Quantum bond vibrations in a C₂₀H₁₄⁺ skeleton with three six-membered rings and one eight-membered ring

In a Su–Schrieffer–Heeger model without Coulomb terms, 19 π electrons in all, each of spin ½, move on 20 carbon atoms, bonded along 1–2–3–4–5–6–7–8–9–10–11–12–13–14–15–8, 1–20–5, 4–9, 6–19–18–17–16–7. The one-electron matrix h has −t on each of the 23 bonds, and each t is the coordinate of its own untruncated oscillator, with the potential (t − 1)²/κ and the quantum ω. In units of an unstrained bond's hopping, κ = 0.5 and ω = 0.2. Enclose the ground energy E, counted from the free oscillators' zero-point energy.

Bounds are rounded outwards (lower ones down, upper ones up), and both terms of a bond's energy are rounded so as to lower it. The tables' gaps come from the printed numbers.

At t = 1, det(x + h) = (x¹⁰ − 3x⁹ − 7x⁸ + 24x⁷ + 14x⁶ − 63x⁵ − 7x⁴ + 64x³ − 2x² − 21x + 1)(x¹⁰ + 3x⁹ − 7x⁸ − 24x⁷ + 14x⁶ + 63x⁵ − 7x⁴ − 64x³ − 2x² + 21x + 1). The occupied Hückel levels are −2.525, −1.975, −1.975, −1.573, −1.469, −1.311, −1.077, −0.853, −0.765, −0.048, the last singly, which before rounding give −27.092. A Lewis structure that doubles 1–20, 2–3, 4–5, 6–19, 7–16, 8–15, 9–10, 11–12, 13–14, at t = 1.5, gives E ≤ −9·2.5 = −22.5.

At any geometry the electrons' energy is at least −tr|X| − μ, with X = h − μ, and tr|X| ≤ tr(A + XA⁻¹X)/2 for every matrix A > 0. That is quadratic in the t's, so H lies above a set of softened harmonic oscillators. For μ = 0 and a diagonal A, each atom adds −A/2. A bond gains −ct², with c the mean of 1/A on its two atoms, and its ground energy is −c/(1 − κc) + (ω/2)(√(1 − κc) − 1).
A = 2, as in McClelland's bound, gives E ≥ −20·1 − 23(0.6667 + 0.0134) = −35.6423. Better, take A = 1.9 on the 14 atoms with two bonds and 2.3 on the six atoms with three bonds:
eleven bonds of type 2–2: c = 10/19, 1 − κc = 14/19, energy −0.7143 − 0.0142
six bonds of type 2–3: c = 210/437, 1 − κc = 332/437, energy −0.6326 − 0.0129
six bonds of type 3–3: c = 10/23, 1 − κc = 18/23, energy −0.5556 − 0.0116
So E ≥ −(14·1.9 + 6·2.3)/2 − 11·0.7285 − 6·0.6455 − 6·0.5672 = −35.4897.

From above, relaxing the bonds to t = 1 + κp, with p the bond order, moves the levels to −3.21, −2.58, −2.56, −2.03, −1.91, −1.70, −1.41, −1.13, −1.02, −0.16, at an elastic cost of 4.112. From the unrounded levels, that determinant gives E ≤ −31.191, and mixing in states with one phonon and one electron–hole pair gives E ≤ −31.304 (40 ms). The tables give upper minus lower bound relative to the upper bound's gain over Hückel, here 4.212. The choice A = |X|, with μ at the Fermi level, makes the inequality exact at one geometry, but here μ lies on the half-filled level, so |X| is singular. The first two rows are worked above, and the last bound is a separate certificate with a full matrix A.
A | E ≥ | gap
a number | −35.6423 | 103%
by number of bonds | −35.4897 | 99%
optimized (10 ms) | −31.898 | 14%

The optimized A leaves frequencies of 0.48 to 0.88 times ω. Against the determinant it loses 0.707, 24% of that in the potential's minimum and 76% in zero-point energy, while the phonon admixture gains 0.113. Uncertified:
bonds | relaxed t | mean t in the lower bound
1–2, 17–18 | 1.31 | 1.31
1–20, 18–19 | 1.35 | 1.34
2–3, 16–17 | 1.36 | 1.35
3–4, 7–16 | 1.29 | 1.29
4–5, 6–7 | 1.27 | 1.27
4–9, 7–8 | 1.24 | 1.23
5–6 | 1.21 | 1.21
5–20, 6–19 | 1.30 | 1.30
8–9 | 1.29 | 1.25
8–15, 9–10 | 1.22 | 1.26
10–11, 14–15 | 1.38 | 1.34
11–12, 13–14 | 1.24 | 1.28
12–13 | 1.37 | 1.33

one change | range of relaxed t | E ≥, optimized A | E ≤ | gap
ω = 0.03 | as above | −31.395 | −31.210 | 4.5%
ω = 0.3 | as above | −32.155 | −31.352 | 19%
ω = 0.5 | as above | −32.632 | −31.437 | 28%
ω = 1 | as above | −33.714 | −31.603 | 47%
κ = 0.1 | 1.04 to 1.07 | −28.134 | −27.938 | 23%
κ = 0.2 | 1.09 to 1.15 | −29.096 | −28.781 | 19%
κ = 0.3 | 1.13 to 1.22 | −30.039 | −29.623 | 16%
κ = 1.2 | 1.48 to 1.94 | −38.291 | −37.174 | 11%
κ = 1.5 | 1.58 to 2.19 | −41.022 | −39.691 | 11%